Periodic minorants for the fluxonium potential 0.25φ² − 10 cos φ

A Josephson junction shunted by an inductor, at zero flux, has H = 4n² + V in units of its charging energy, with V = 0.25φ² − 10 cos φ. Here n = −i d/dφ, and φ runs over the whole line. Bound the two lowest levels, E₀ and E₁.

Bounds, including those on π² and E₁ − E₀, are rounded outwards (lower ones down, upper ones up). Gaps come from the printed numbers.

Replacing the cosine by −10 leaves an oscillator of frequency 2, so E₀ ≥ −9.00 and E₁ ≥ −7.00. To do better, take a whole number M, put z = cos(φ/M), and keep the first J of the positive terms in φ² = M²[2(1 − z) + (1/3)(1 − z)² + (4/45)(1 − z)³ + …], for |φ| ≤ πM. Neumann cuts at ±πM only lower the levels, so in each parity the lesser of the inner level and the least V outside is a lower bound. With M = 3, V > 12.05 outside, as π² > 9.8, and J = 1 gives V ≥ −40z³ + 25.5z + 4.5 inside. The inner problem's lowest even and odd states ψ have the sign of a factor G, so μₜ = ∫zᵗGψ dφ are moments of a positive measure (Handy and Bessis). Write (H − E)Gh(z) = GR, with primes for d/dz. Then ∫GRψ dφ = 0 is their recursion.
For E₀, with G = 1 and μ₀ = 1:
  R = ((4/9)z² − 4/9)h″ + (4/9)zh′ + (−40z³ + 25.5z + 4.5 − E)h
  −40μₜ₊₃ + 25.5μₜ₊₁ + [(1/18)(8t² + 81) − E]μₜ − (4/9)t(t − 1)μₜ₋₂ = 0
  μ₃ = (9 − 2E + 51μ₁)/80
  μ₄ = (89μ₁ − 18Eμ₁ + 459μ₂)/720
  μ₅ = (2851 − 918E + 23409μ₁ + 9040μ₂ − 1440Eμ₂)/57600
At E = −5.9,
  h = z⁷ − 2z⁵ + 1.7z³ + 0.2z² − 1.17z + 0.414
  h′ = 7z⁶ − 10z⁴ + 5.1z² + 0.4z − 1.17
  h″ = 42z⁵ − 40z³ + 10.2z + 0.4
  R = −40z¹⁰ + 105.5z⁸ + (1448/45)z⁷ − 119z⁶ − (3136/45)z⁵ + 90.15z⁴ + (13859/450)z³ − (49319/1800)z² − (19993/3000)z + 23219/5625
R is positive for −1 < z < 1. As h > 0 too, the local energy E + R/h exceeds E, and E₀ > −5.9 (Barta).
For E₁, with G = sin(φ/6) and μ₀ = 1:
  R = ((4/9)z² − 4/9)h″ + ((8/9)z + 4/9)h′ + (−40z³ + 25.5z + 83/18 − E)h
  −40μₜ₊₃ + 25.5μₜ₊₁ + [(1/18)(8t² + 8t + 83) − E]μₜ + (4/9)tμₜ₋₁ − (4/9)t(t − 1)μₜ₋₂ = 0
  μ₃ = (83 − 18E + 459μ₁)/720
  μ₄ = (8 + 99μ₁ − 18Eμ₁ + 459μ₂)/720
  μ₅ = (2953 − 918E + 24689μ₁ + 10480μ₂ − 1440Eμ₂)/57600
At E = 0.65,
  h = z⁹ − 1.2z⁷ + 1.8z⁶ + 0.4z⁵ − 1.9z⁴ + 0.835z³ + 0.482z² − 0.5z + 0.1646
  h′ = 9z⁸ − 8.4z⁶ + 10.8z⁵ + 2z⁴ − 7.6z³ + 2.505z² + 0.964z − 0.5
  h″ = 72z⁷ − 50.4z⁵ + 54z⁴ + 8z³ − 22.8z² + 5.01z + 0.964
  R = −40z¹² + 73.5z¹⁰ − (5047/180)z⁹ − 42.6z⁸ + 55.28z⁷ + (4139/300)z⁶ − (30251/900)z⁵ − (22441/3600)z⁴ + (235243/36000)z³ + (152213/90000)z² − (2333/90000)z + 1199/900000
R is positive for −1 < z < 1, with minimum 0.0011 at z ≈ −0.403. Also h > 0, so E₁ > 0.65.

The table has the best bounds found for other M and J too, each with an exactly checked h. Diagonalization guides the choice of M, E and the highest moment, and the times leave out the lower orders run first. The gap is from E₀'s lower bound to its best upper bound, which is given below, relative to E₁ − E₀ ≈ 8.08.

M | J | highest moment in either parity | E₀ ≥ | E₁ ≥ | gap | seconds
3 | 1 | 20 | −5.6711 | 0.7 | 2.3×10⁻⁴ | 0.3
3 | 2 | 24 | −5.669305 | 2.322 | 8.8×10⁻⁶ | 0.5
4 | 1 | 32 | −5.6703 | 1.94 | 1.3×10⁻⁴ | 0.8
4 | 3 | 32 | −5.66923515 | 2.40675 | 1.2×10⁻⁷ | 1
5 | 4 | 40 | −5.6692366 | 2.406904 | 3.0×10⁻⁷ | 2
6 | 6 | 48 | −5.66923444 | 2.40691438 | 3.1×10⁻⁸ | 4

For M = 4 and J = 3 the potential is (−3600z⁴ − 16z³ + 3708z² − 528z − 14)/45. Moments up to z⁴, z⁸, z¹², z¹⁶, z²⁰, z²⁴ and z³² give E₀ ≥ −10.1, −6.40, −5.81, −5.681, −5.66985, −5.669261 and −5.66923515.

From above, a Gaussian of variance v, and φ times it, have the energies
  1/v + 0.25v − 10 exp(−0.5v)
  3/v + 0.75v − 10(1 − v) exp(−0.5v)

oscillator states of each parity | v | E₀ ≤ | E₁ ≤
1 | 0.6 | −5.591 | 2.487
4 | 0.6 | −5.669156 | 2.4095
12 | 0.6 | −5.66923419 | 2.406981
45 | 0.8 | −5.66923419 | 2.40691462

So the best bounds put the transition energy E₁ − E₀ in [8.07614857, 8.07614906].